A quadrilateral in the magnetic field B = 6

The vertices are (0, 0), (2, 1), (3, 3) and (0, 2). Bound the lowest eigenvalue λ₁ of the continuum (−i∇ − A)², with curl A = B and hard walls.

Bounds, including that on |A|, are rounded outwards (lower ones down, upper ones up). Percentages come from the printed bounds.

The flux is 6×4.5/2π = 4.30 quanta. Take A = B(0.2x − 0.6y + 0.7, 0.4x − 0.2y − 0.1).

corner | A/B | squared
(0, 0) | (0.7, −0.1) | 0.5
(2, 1) | (0.5, 0.5) | 0.5
(3, 3) | (−0.5, 0.5) | 0.5
(0, 2) | (−0.5, −0.5) | 0.5

So |A| ≤ 0.708B, and by the triangle inequality no √λₙ moves faster than 0.708 per unit of B. If the bound so carried for level n exceeds Ritz value n − 1, Lehmann–Goerisch restores tight lower bounds below n. Each step thus spends at least one level. At B = 0, where Lehmann–Goerisch starts the chain from Liu's bound on a higher level, 5.2584 ≤ λ₁ ≤ 5.2586. Each row carries one bound to the next field, checks it against the Ritz value below it, and encloses λ₁ there.

at the old B | new B | carried bound | Ritz | λ₁
λ₂₈ ≥ 97.77 | 0.05 | (√97.77 − 0.0354)² ≥ 97.07 | λ₂₇ ≤ 93.20 | 5.258 to 5.259
λ₂₇ ≥ 92.12 | 0.1 | (√92.12 − 0.0354)² ≥ 91.44 | λ₂₆ ≤ 89.18 | 5.259 to 5.260
λ₂₄ ≥ 85.17 | 0.15 | (√85.17 − 0.0354)² ≥ 84.51 | λ₂₃ ≤ 83.07 | 5.259 to 5.260
λ₂₃ ≥ 81.48 | 0.2 | (√81.48 − 0.0354)² ≥ 80.84 | λ₂₂ ≤ 78.33 | 5.260 to 5.261
λ₂₂ ≥ 77.68 | 0.35 | (√77.68 − 0.1062)² ≥ 75.81 | λ₂₁ ≤ 74.31 | 5.265 to 5.266
λ₂₁ ≥ 73.59 | 0.4 | (√73.59 − 0.0354)² ≥ 72.98 | λ₂₀ ≤ 71.35 | 5.268 to 5.269
λ₂₀ ≥ 70.82 | 0.5 | (√70.82 − 0.0708)² ≥ 69.63 | λ₁₉ ≤ 68.26 | 5.273 to 5.274
λ₁₉ ≥ 67.70 | 0.65 | (√67.70 − 0.1062)² ≥ 65.96 | λ₁₈ ≤ 64.99 | 5.283 to 5.284
λ₁₈ ≥ 64.52 | 0.9 | (√64.52 − 0.177)² ≥ 61.70 | λ₁₇ ≤ 61.30 | 5.306 to 5.308
λ₁₇ ≥ 60.70 | 1.05 | (√60.70 − 0.1062)² ≥ 59.05 | λ₁₆ ≤ 58.22 | 5.324 to 5.325
λ₁₅ ≥ 56.90 | 1.4 | (√56.90 − 0.2478)² ≥ 53.22 | λ₁₄ ≤ 52.68 | 5.375 to 5.376
λ₁₄ ≥ 52.36 | 1.6 | (√52.36 − 0.1416)² ≥ 50.33 | λ₁₃ ≤ 49.65 | 5.411 to 5.412
λ₁₃ ≥ 49.49 | 2 | (√49.49 − 0.2832)² ≥ 45.58 | λ₁₂ ≤ 45.24 | 5.496 to 5.497
λ₁₂ ≥ 44.94 | 2.3 | (√44.94 − 0.2124)² ≥ 42.13 | λ₁₁ ≤ 41.51 | 5.572 to 5.573
λ₁₁ ≥ 41.39 | 2.55 | (√41.39 − 0.177)² ≥ 39.14 | λ₁₀ ≤ 38.76 | 5.644 to 5.645
λ₁₀ ≥ 38.65 | 2.8 | (√38.65 − 0.177)² ≥ 36.48 | λ₉ ≤ 35.89 | 5.722 to 5.723
λ₉ ≥ 35.83 | 3.15 | (√35.83 − 0.2478)² ≥ 32.92 | λ₈ ≤ 32.72 | 5.843 to 5.844
λ₈ ≥ 32.62 | 3.6 | (√32.62 − 0.3186)² ≥ 29.08 | λ₇ ≤ 28.89 | 6.018 to 6.019
λ₇ ≥ 28.80 | 4.1 | (√28.80 − 0.354)² ≥ 25.12 | λ₆ ≤ 24.82 | 6.237 to 6.238
λ₆ ≥ 24.77 | 4.55 | (√24.77 − 0.3186)² ≥ 21.70 | λ₅ ≤ 21.34 | 6.456 to 6.457
λ₅ ≥ 21.32 | 4.95 | (√21.32 − 0.2832)² ≥ 18.78 | λ₄ ≤ 18.65 | 6.667 to 6.668
λ₄ ≥ 18.59 | 5.8 | (√18.59 − 0.6018)² ≥ 13.76 | λ₃ ≤ 13.64 | 7.164 to 7.165
λ₃ ≥ 13.61 | 6 | (√13.61 − 0.1416)² ≥ 12.58 | λ₂ ≤ 9.812 | 7.28982 to 7.28994

After 23 steps with 601 quintic functions (6.4 s), 7.28982 ≤ λ₁ ≤ 7.28994, a width of 0.0059% of the magnetic shift, which is about 7.28994 − 5.2584 = 2.03154. Also 9.810 ≤ λ₂ ≤ 9.812. The Landau bound λ₁ ≥ B reaches 82% of λ₁, and the diamagnetic bound, which is the field-free 5.2584, reaches 72%. Uncertified, the field-free state has the position covariance C ≈ [0.176, 0.054; 0.054, 0.121], so its shift B² det C/tr C ≈ 2.23 in the best linear gauge is 1.10 times the true one.